Ground-state phase diagram of the Ising model on the fluorite lattice

The infinite fluorite lattice has sites (0,0,0) of type A and (1,1,−1), (1,1,1) of type B, repeated with periods (2,2,0), (2,0,2) and (0,2,2), with metric R² = x² + y² + z². Each site has a spin σ = ±1, and H = Σ J σᵢσⱼ − Σ h σᵢ, counting each pair once, with couplings labelled by symmetry class.

class | R² | example | pairs per site
1 | 3 | (0,0,0) to (1,1,1), A–B | 8/3
3 | 8 | (−1,−1,1) to (1,1,1), B–B | 4

Bound the ground-state energy per site, E₀, for all real J₁, J₃, h_A and h_B.

With spatial averages M = ⟨σ⟩ and C = ⟨σᵢσⱼ⟩, the energy per site is E = −(1/3)h_A M_A − (2/3)h_B M_B + (8/3)J₁C₁ + 4J₃C₃. An inequality that holds in every state of a small cluster can be averaged over all the cluster's symmetry images. That makes it a linear constraint on these moments in any configuration, periodic or not. Below, a, b, c, … are the values on a cluster's sites, in order, and brackets give the classes of their pairs. A star marks the image under reversal of all spins.

On the pair a (0,0,0), b (1,1,1) [types AB; in class 1], L₁ = ⟨(1−a)(1−b)⟩ = 1 − M_A − M_B + C₁ ≥ 0.
On the sites of L₁, L₂ = ⟨(1−a)(1+b)⟩ = 1 − M_A + M_B − C₁ ≥ 0.
On (−1,−1,1), (1,1,1) [types BB; in class 3], L₃ = ⟨(1−a)(1−b)⟩ = 1 − 2M_B + C₃ ≥ 0.
On the triangle a (0,0,0), b (−1,−1,1), c (1,1,1) [types ABB; ab, ac in class 1; bc in 3], ⟨(b+c−a)²⟩ = 3 − 4C₁ + 2C₃ ≥ 1, as the sum is odd, so L₄ = 1 − 2C₁ + C₃ ≥ 0.
On the sites of L₄, (a+b+c)² ≥ 1 gives L₅ = 1 + 2C₁ + C₃ ≥ 0.
On the regular tetrahedron a (1,−1,−1), b (3,1,−1), c (3,−1,1), d (1,1,1) [types BBBB; all pairs in class 3], ⟨(a+b+c+d−1)²⟩ = 5 − 8M_B + 12C₃ ≥ 1, so L₆ = 1 − 2M_B + 3C₃ ≥ 0.
On the centred tetrahedron a (−1,−1,−1), b (1,1,−1), c (0,0,0), d (1,−1,1), e (−1,1,1) [types BBABB; ac, bc, cd, ce in 1; ab, ad, ae, bd, be, de in 3], ⟨(a+b−c+d+e)²⟩ = 5 − 8C₁ + 12C₃ ≥ 1, so L₇ = 1 − 2C₁ + 3C₃ ≥ 0.
On the sites of L₇, ⟨(a+b+c+d+e)²⟩ = 5 + 8C₁ + 12C₃ ≥ 1, so L₈ = 1 + 2C₁ + 3C₃ ≥ 0.
On the sites of L₇, ⟨(a+b+c+d+e−2)²⟩ = 9 − 4M_A − 16M_B + 8C₁ + 12C₃ ≥ 1, so L₉ = 2 − M_A − 4M_B + 2C₁ + 3C₃ ≥ 0.
On the sites of L₇, ⟨(a+b+2c+d+e−1)²⟩ = 9 − 4M_A − 8M_B + 16C₁ + 12C₃ ≥ 1, so L₁₀ = 2 − M_A − 2M_B + 4C₁ + 3C₃ ≥ 0.
On the sites of L₇, ⟨(a+b−2c+d+e+1)²⟩ = 9 − 4M_A + 8M_B − 16C₁ + 12C₃ ≥ 1, so L₁₁ = 2 − M_A + 2M_B − 4C₁ + 3C₃ ≥ 0.
On the sites of L₇, ⟨(a+b−c+d+e+2)²⟩ = 9 − 4M_A + 16M_B − 8C₁ + 12C₃ ≥ 1, so L₁₂ = 2 − M_A + 4M_B − 2C₁ + 3C₃ ≥ 0.

These and their starred images, with the obvious 1 − C₃ ≥ 0, enclose a polytope with 10 vertices, listed here up to reversal. As E is linear, its least value at a vertex bounds E₀ from below.

vertex | k with Lₖ = 0 | M_A | M_B | C₁ | C₃ | E
I | 1, 2, 2*, 3, 4, 11*, 12* | 1 | 1 | 1 | 1 | (8J₁ + 12J₃ − h_A − 2h_B)/3
II | 1, 1*, 2*, 3, 5, 9, 10 | −1 | 1 | −1 | 1 | (12J₃ + h_A − 8J₁ − 2h_B)/3
III | 1, 2, 6, 6*, 7, 8, 9, 10, 11, 12 | 1 | 0 | 0 | −1/3 | (−4J₃ − h_A)/3
IV | 1, 2, 3, 4, 6, 7, 9, 11, 11*, 12* | 1 | 1/2 | 1/2 | 0 | (4J₁ − h_A − h_B)/3
V | 1, 2, 3*, 5, 6*, 8, 9*, 10, 10*, 12 | 1 | −1/2 | −1/2 | 0 | (h_B − 4J₁ − h_A)/3

Periodic structures realize these:
I: σ = +1 everywhere.
II: σ = −1 on type A and σ = +1 on type B.
III: σ = −1 only where y ≡ 1 mod 4 (6-site cell).
IV: σ = −1 only at (1,1,1), (1,3,1), with periods (4,0,0), (0,4,0), (0,0,4) (12-site cell).
V: σ = −1 only at (1,1,1), (1,3,1), (3,3,1), (1,1,3), (3,1,3), (3,3,3), with periods (4,0,0), (0,4,0), (0,0,4) (12-site cell).

As all 10 are realized, the bound is always exact. A realized vertex is a ground state wherever no adjacent vertex (in brackets) is lower, for example:
III: 4J₁ + 8J₃ + h_A + h_B ≥ 0 (I*), 8J₃ + h_A ≥ 4J₁ + h_B (II), h_A ≥ 0 (III*), 4J₁ + 4J₃ ≥ h_B (IV), 4J₁ + 4J₃ + 2h_A + h_B ≥ 0 (IV*), 4J₃ + h_B ≥ 4J₁ (V), 4J₃ + 2h_A ≥ 4J₁ + h_B (V*).
IV: 4J₁ + 12J₃ ≥ h_B (I), 4J₁ + 12J₃ + 2h_A + 3h_B ≥ 0 (I*), 12J₃ + 2h_A ≥ 12J₁ + h_B (II), h_B ≥ 4J₁ + 4J₃ (III), 2h_A + h_B ≥ 4J₁ + 4J₃ (III*), h_A + h_B ≥ 0 (IV*), h_A ≥ 4J₁ (V*).
V: 12J₁ + 12J₃ + 2h_A + h_B ≥ 0 (I*), 12J₃ + 2h_A ≥ 4J₁ + 3h_B (II), 12J₃ + h_B ≥ 4J₁ (II*), 4J₁ ≥ 4J₃ + h_B (III), 4J₁ + 2h_A ≥ 4J₃ + h_B (III*), 4J₁ + h_A ≥ 0 (IV*), h_A ≥ h_B (V*).

The last table starts from the box in which each moment has its own range, and admits the Lₖ by cluster size. It counts the region's vertices and those that a structure realizes. The searches whose results were kept took 0.02 s, with candidate clusters and inequalities already listed.

inequalities | vertices | realized | relative volume
none | 16 | 4 | 7.20
up to 2 sites | 8 | 4 | 1.50
up to 3 sites | 6 | 4 | 1.20
up to 4 sites | 18 | 10 | 1.07
up to 5 sites | 10 | 10 | 1.00